Bottom of the lowest band, from local energies, in a monoclinic lattice with space group P2/m

A particle in the infinite continuum has H = −∇² + V, where

V = 0.8 C₁ + 1.5 C₂ − 1.5 C₃
C₁ = cos y
C₂ = cos z
C₃ = cos x cos y

The coordinates are the phases bᵢ·r of the cell's reciprocal basis, so ∇² = ∂x² + 0.5∂x∂z + 1.25∂y² + 1.5∂z², with energies in units of ħ²b₁²/2m. Reciprocal vectors G = (h, j, l) have integer entries, and |G|² = h² + 0.5hl + 1.25j² + 1.5l². Bound the least energy E₀, which is measured from V's mean.

Bounds are rounded outwards (lower ones down, upper ones up). Percentages come from the printed numbers.

Term by term, V ≥ v = −(0.8×1 + 1.5×1 + 1.5×1) = −3.8. To improve on E₀ ≥ −3.8, write H = (∇ + ∇S)†·(∇ + ∇S) + ε, with S real and periodic. Here ε = V + ∇²S − |∇S|² is the local energy of exp(−S). The first term is nonnegative and annihilates exp(−S), so min ε ≤ E₀ ≤ max ε (Barta).

Build S from C₁, C₂ and C₃. Each symmetrized wave C below has −∇²C = tC, so its coefficient in ∇Cᵢ·∇Cⱼ is that in CᵢCⱼ times (tᵢ + tⱼ − t)/2.

wave | t | size at most
C₁ | 1.25 | 1
C₂ | 1.5 | 1
C₃ | 2.25 | 1
C₄ = cos x | 1 | 1
C₅ = cos y cos z | 2.75 | 1
C₆ = cos(x − z) cos y | 3.25 | 1
C₇ = cos 2x | 4 | 1
C₈ = cos(x + z) cos y | 4.25 | 1
C₉ = cos 2y | 5 | 1
C₁₀ = cos x cos 2y | 6 | 1
C₁₁ = cos 2z | 6 | 1
C₁₂ = cos 2x cos 2y | 9 | 1

C₁² = 1/2 + (1/2) C₉, so |∇C₁|² = 5/8 − (5/8) C₉
C₁C₂ = C₅, so ∇C₁·∇C₂ = 0
C₁C₃ = (1/2) C₄ + (1/2) C₁₀, so ∇C₁·∇C₃ = (5/8) C₄ − (5/8) C₁₀
C₂² = 1/2 + (1/2) C₁₁, so |∇C₂|² = 3/4 − (3/4) C₁₁
C₂C₃ = (1/2) C₆ + (1/2) C₈, so ∇C₂·∇C₃ = (1/8) C₆ − (1/8) C₈
C₃² = 1/4 + (1/4) C₇ + (1/4) C₉ + (1/4) C₁₂, so |∇C₃|² = 9/16 + (1/16) C₇ − (1/16) C₉ − (9/16) C₁₂

For S = s₁C₁ + s₂C₂ + s₃C₃, ε has mean −0.625 s₁² − 0.75 s₂² − 0.5625 s₃², and its terms include C₁ times 0.8 − 1.25 s₁, C₂ times 1.5 − 1.5 s₂ and C₃ times −1.5 − 2.25 s₃.

The coefficients 0.64, 1 and −2/3 would make ∇²S cancel V. Tuned for a term-by-term estimate, S = 0.39 C₂ − 0.66 C₃ gives
ε = −0.3591 + 0.8 C₁ + 0.915 C₂ − 0.015 C₃ + 0.06435 C₆ − 0.027225 C₇ − 0.06435 C₈ + 0.027225 C₉ + 0.114075 C₁₁ + 0.245025 C₁₂.
The waves add up to at most 2.273 in size, so E₀ ≥ −2.64.

Tuned for the true minimum, S = 0.24 C₁ + 0.56 C₂ − 0.53 C₃ gives
ε = −0.42920625 + 0.5 C₁ + 0.66 C₂ − 0.3075 C₃ + 0.159 C₄ + 0.0742 C₆ − 0.01755625 C₇ − 0.0742 C₈ + 0.05355625 C₉ − 0.159 C₁₀ + 0.2352 C₁₁ + 0.15800625 C₁₂.
Subdivision proves −1.67 ≤ ε ≤ 1.5 everywhere.

Since min ε is concave in S, it can be maximized numerically, and then proved by subdivision. The listed waves join S in order of their terms' sizes in the last ε above. The shortfall is measured from the upper end of −1.1443 ≤ E₀ ≤ −1.1442, which Ritz's method and a Schur complement give in 620 fully symmetric functions (the ground state is positive, so it has that symmetry).

waves in S | rounded coefficients of C₁, C₂, C₃ | E₀ ≥ | relative shortfall | time
C₁, C₂ and C₃ | 0.24, 0.56, −0.52 | −1.666 | 46% | 91 ms
+ C₄, C₁₁ | 0.48, 0.70, −0.35 | −1.464 | 28% | 0.1 s
+ C₆, C₁₀, C₁₂ | 0.57, 0.68, −0.37 | −1.337 | 17% | 0.2 s
+ C₅, C₇, C₈, C₉ | 0.52, 0.71, −0.45 | −1.302 | 14% | 0.4 s
+ 12 more from the previous row's ε | 0.62, 0.76, −0.50 | −1.201 | 5.0% | 0.7 s
+ 24 more from the previous row's ε | 0.67, 0.81, −0.51 | −1.168 | 2.1% | 1.5 s

Add one wave to C₁, C₂ and C₃ and optimize again, for six of the nine others. C₄ with a rounded coefficient of 0.30 gives E₀ ≥ −1.548 (removing 23% of the shortfall), C₆ with 0.033 gives −1.633 (6.3%), C₈ with −0.028 gives −1.633 (6.3%), C₁₀ with −0.043 gives −1.580 (16%), C₁₁ with 0.030 gives −1.589 (15%) and C₁₂ with 0.029 gives −1.554 (21%).

Second-order perturbation theory gives −0.8²×(1/2)/1.25 − 1.5²×(1/2)/1.5 − 1.5²×(1/4)/2.25 ≈ −1.256, which is provably too low, by about 9.8% of |E₀|.